Pairing of 19 active protons in the orbits above ²⁰⁸Pb: quasi-spin bounds

Above a frozen core, the model keeps six levels (h9/2, f7/2, i13/2, f5/2, p3/2, p1/2) at ε = 0, 0.9, 1.6, 2.8, 3.1, 3.6 MeV, with room for 5, 4, 7, 3, 2, 1 time-reversed pairs. Of the 19 protons, one in f5/2 stays unpaired (seniority 1), and its fixed energy 2.8 is left out. With p_j pairs in level j, and S₊ = Σ S_j₊ creating a pair in any state,
H = 1.8 p₂ + 3.2 p₃ + 5.6 p₄ + 6.2 p₅ + 7.2 p₆ − G S₊S₋, G = 0.15 MeV.
Bound the lowest energy E in this sector.

Bounds are rounded outwards (lower ones down, upper ones up), and the terms that go into them to the safe side. Gaps come from the printed numbers, unless stated otherwise.

Blocking leaves Ω = 5, 4, 7, 2, 2, 1 places for 9 pairs. The levels are quasi-spins 5/2, 2, 7/2, 1, 1, 1/2, with S_j₊S_j₋ = p_j(Ω_j − p_j + 1). The Fermi sea p = (5, 4, 0, 0, 0, 0) gives E ≤ 7.2 − 0.15·(5·1 + 4·1) = 5.85. The total quasi-spin is ≤ 21/2, so its Casimir gives S₊S₋ ≤ 9·13 = 117 and E ≥ 7.2 − 0.15·117 = −10.35. The state φ that attains 117 fills each level to 3/7, and has energy (3/7)·60.4 − 17.55 ≤ 8.34.

Schur complement. The state φ draws 9 of 21 places without replacement, so its energy variance is (9·12/20)·[276.08/21 − (60.4/21)²] ≤ 26.321. Orthogonal to φ the quasi-spin is ≤ 19/2, so S₊S₋ ≤ 8·12 and H ≥ 7.2 − 0.15·96 = −7.2. With φ's energy rounded down, the lower root of (8.335 − E)(−7.2 − E) = 26.321 gives E ≥ −8.75.

Cauchy–Schwarz. With weights w = 0.26, 0.24, 0.32, 0.08, 0.07, 0.03 of sum 1, S₊S₋ ≤ Σ S_j₊S_j₋/w_j, so H ≥ Σ f_j(p_j) with convex f_j:
f₁ = −(0.15/0.26) p(6 − p), increments −2.88, −1.73, −0.58, 0.58, 1.73
f₂ = 1.8 p − (0.15/0.24) p(5 − p), increments −0.70, 0.55, 1.80, 3.05
f₃ = 3.2 p − (0.15/0.32) p(8 − p), increments −0.08, 0.86, 1.79, 2.73, 3.67, 4.61, 5.54
f₄ = 5.6 p − (0.15/0.08) p(3 − p), increments 1.85, 5.60
f₅ = 6.2 p − (0.15/0.07) p(3 − p), increments 1.91, 6.20
f₆ = 7.2 p − (0.15/0.03) p(2 − p), increments 2.20
The 9 smallest increments end at 1.73 (next: 1.79) and give p = (5, 2, 2, 0, 0, 0), so E ≥ −2.885 − 0.15 + 0.775 + 0 + 0 + 0 ≥ −2.26.

Two-level pieces. Write H as a sum of five pieces, each with one step of the spectrum and a share of G, so that E is at least the sum of their minima. With q pairs above level k, a piece is tridiagonal in q, for two quasi-spins that Perron–Frobenius makes maximal.
k | piece | quasi-spins | q | lowest ≥
1 | 1.8 q − 0.0525 S₊S₋ | 5/2, 8 | 4 to 9 | 3.589
2 | 1.4 q − 0.06 S₊S₋ | 9/2, 6 | 0 to 9 | −1.924
3 | 2.4 q − 0.0345 S₊S₋ | 8, 5/2 | 0 to 5 | −2.673
4 | 0.6 q − 0.0015 S₊S₋ | 9, 3/2 | 0 to 3 | −0.137
5 | 1 q − 0.0015 S₊S₋ | 10, 1/2 | 0 to 1 | −0.163
Piece 1 has diagonal (4.2075, 5.43, 6.8625, 8.505, 10.3575, 12.42) and off-diagonal −0.0525·(√300, √528, √630, 24, √360). Shifted by −3.589, its pivots are 0.619, 0.504, 0.387, 0.424, 3.02, 8.5 > 0.
Piece 4 has diagonal (−0.135, 0.4635, 1.068, 1.6785) and off-diagonal −0.0015·(√270, √352, √252). Shifted by 0.137, its pivots are 0.00200, 0.297, 1.20, 1.8 > 0.
Piece 5 has diagonal (−0.162, 0.8425) and off-diagonal −0.0015·(√108). Shifted by 0.163, its pivots are 0.00100, 0.76 > 0.
Summing all five, E ≥ −1.31.

Barta. No off-diagonal element of H is positive, so E is at least the least local energy Hψ/ψ of any ψ > 0. With the amplitude Π x_j^p_j on each placement of the 9 pairs, Hψ/ψ = Σ 2ε_j p_j − G[9 + (Σ p_j/x_j)(Σ (Ω_j − p_j) x_j)]. For x = 1, 0.714, 0.394, 0.257, 0.233, 0.201, the five lowest of the 441 fillings p and the highest are
(0, 0, 4, 2, 2, 1): 43.6 − 0.15·(9 + 31.494·9.038) ≥ −0.45
(0, 0, 7, 0, 1, 1): 35.8 − 0.15·(9 + 27.034·8.603) ≥ −0.44
(0, 0, 7, 0, 2, 0): 34.8 − 0.15·(9 + 26.351·8.571) ≥ −0.43
(0, 0, 7, 1, 0, 1): 35.2 − 0.15·(9 + 26.633·8.579) ≥ −0.43
(0, 0, 7, 1, 1, 0): 34.2 − 0.15·(9 + 25.95·8.547) ≥ −0.42
(1, 4, 0, 1, 2, 1): 32.4 − 0.15·(9 + 24.053·7.015) ≥ 5.74
So E ≥ −0.45.

The projected BCS state (S₁₊ + 0.55 S₂₊ + 0.32 S₃₊ + 0.16 S₄₊ + 0.14 S₅₊ + 0.12 S₆₊)⁹|blocked⟩/9! has a squared norm of about 0.959, the t⁹ coefficient of (1 + t)⁵ (1 + 0.3025 t)⁴ (1 + 0.1024 t)⁷ (1 + 0.0256 t)² (1 + 0.0196 t)² (1 + 0.0144 t). It has ⟨p⟩ ≈ 4.16, 2.33, 2.12, 0.187, 0.145, 0.0542 and, from unrounded values, Σ 2ε_j⟨p_j⟩ ≤ 13.3328 and ⟨S₊S₋⟩ ≥ 80.8537, so E ≤ 13.3328 − 0.15·80.8537 ≤ 1.205. Barta's least and greatest local energies Hψ/ψ for a converged ψ > 0 (441 components, 30 ms) give 1.188 ≤ E ≤ 1.189, with ⟨p⟩ ≈ 4.18, 2.34, 2.10, 0.188, 0.149, 0.0528. That upper bound is a gain of 4.661 MeV on the sea, of which this projected state misses 0.34%.

The column G = 0.15 gives the gap from each lower bound above to 1.189, as a share of that gain. The other two use their own gains, and retuned, unrounded bounds.
method | G = 0.0375 | G = 0.15 | G = 0.6 | time
Casimir | 4873% | 248% | 35% | <1 ms
Schur | 5584% | 213% | 14% | <1 ms
Cauchy–Schwarz | 613% | 74% | 42% | 70 ms
two-level pieces | 214% | 54% | 2.8% | 0.1 s
Barta | 434% | 35% | 1.7% | 40 ms